Rydberg blockade on a 17-site patch of the Lieb lattice, at detuning Δ = 2

17 atoms sit on a square grid of spacing 1 (dots are empty):
  .  .  1  .  .  .
  2  .  3  .  4  .
  5  6  7  8  9 10
 11  . 12  . 13  .
 14 15 16  .  .  .
  .  . 17  .  .  .
A radius of 1.6 blockades 30 pairs. No such pair may be doubly excited. In units of half the Rabi frequency, H = −Σ σˣᵢ − Δk on the allowed configurations, where k counts excited atoms and Δ = 2. Bound the lowest energy E₀.

Bounds, including those on Hψ/ψ, ⟨k⟩ and the cliques' levels, are rounded outwards (lower ones down, upper ones up). Widths come from the printed bounds.

Keeping the blockade only inside the cliques {1,3}, {2,5,6}, {4,9,10}, {7,8,12}, {11,14}, {13}, {15,16,17} enlarges the space, which can only lower the energy. Each clique is then a superatom whose drive grows as √size, with lowest level −(2 + √(4 + 4×3))/2 = −3, −(2 + √(4 + 4×2))/2 > −2.733 and −(2 + √(4 + 4×1))/2 > −2.415, so E₀ ≥ −4×3 − 2×2.733 − 2.415 = −19.881.

Off-diagonal elements are ≤ 0, so E₀ ≥ min Hψ/ψ for any ψ > 0 (Barta). The N(k) configurations with k excitations leave at most F(k) atoms free to be excited. Take ψ = 1.15ᵏ. Then Hψ/ψ (last column) is lowest for an excited set that leaves the most free:
k | N | such a set | its free atoms | F | −k/1.15 − 2k − 1.15F ≥
0 | 1 | {} | {1…17} | 17 | −19.55
1 | 17 | {1} | {2,4…17} | 15 | −20.12
2 | 106 | {1,2} | {4,7…17} | 12 | −19.54
3 | 309 | {1,4,13} | {2,5,6,7,11,12,14,15,16,17} | 10 | −20.11
4 | 447 | {1,2,4,13} | {7,11,12,14,15,16,17} | 7 | −19.53
5 | 320 | {1,2,4,7,13} | {11,14,15,16,17} | 5 | −20.1
6 | 106 | {1,2,4,7,11,13} | {16,17} | 2 | −19.52
7 | 12 | {1,2,4,7,11,13,16} | {} | 0 | −20.09
So this ψ gives E₀ ≥ −20.12. From above, ψ = 2ᵏ weights the rows by N×4ᵏ ≈ 1, 68, 1696, 19,776, 114,432, 327,680, 434,176, 196,608. The unrounded weights give ⟨k⟩ ≥ 5.610, so E₀ ≤ −(2 + 2/2)⟨k⟩ ≤ −16.83.

Now let ψ be any function of k. Barta gives E₀ ≥ −19.81 if every ratio r(k) = ψ(k+1)/ψ(k) has F(k)r(k) ≤ 19.81 − 2k − k/r(k−1). Rounding each down:
  r(0) = 19.81/17 → 1.165
  r(1) = (19.81 − 2 − 1/1.165)/15 → 1.13
  r(2) = (19.81 − 4 − 2/1.13)/12 → 1.17
  r(3) = (19.81 − 6 − 3/1.17)/10 → 1.124
  r(4) = (19.81 − 8 − 4/1.124)/7 → 1.178
  r(5) = (19.81 − 10 − 5/1.178)/5 → 1.113
  r(6) = (19.81 − 12 − 6/1.113)/2 → 1.209
and finally 19.81 − 14 − 7/1.209 ≈ 0.020 ≥ 0. This is a tridiagonal eigenproblem with squared off-diagonals (k+1)F(k) = 17, 30, 36, 40, 35, 30, 14. Rayleigh's upper bound replaces F(k) by its mean (k+1)N(k+1)/N(k), giving 17, 2²×106/17 ≈ 24.9, 3²×309/106 ≈ 26.2, 4²×447/309 ≈ 23.1, 5²×320/447 ≈ 17.9, 6²×106/320 ≈ 11.9, 7²×12/106 ≈ 5.55.

Barta's and Rayleigh's bounds, each optimized separately, with parameters counted after symmetry and widths relative to the 3.9652 that driving provably gains below −14:
  ψ(k), from the two tridiagonal eigenvalues (7 parameters): [−19.8056, −16.8958], 73%
  a factor per excited atom (16 parameters, 0.1 s): [−18.9934, −17.8968], 28%
  × a function of k (22 parameters, 0.1 s): [−18.7791, −17.8988], 22%
  × a factor per free atom (33 parameters, 0.5 s): [−18.1331, −17.9576], 4.4%
  × pair factors at distance 2 in the blockade graph (65 parameters, 2 s): [−18.0984, −17.9583], 3.5%
  eigenvector (all 1318 configurations): [−17.9653, −17.9652]

Eigenvectors also give E₀ ≥ −16.5738 at Δ = 1.75 and −19.4056 at 2.25. By concavity in Δ, the ground state's ⟨k⟩ lies between 4(17.9652 − 16.5738) = 5.5656 and 4(19.4056 − 17.9652) = 5.7616.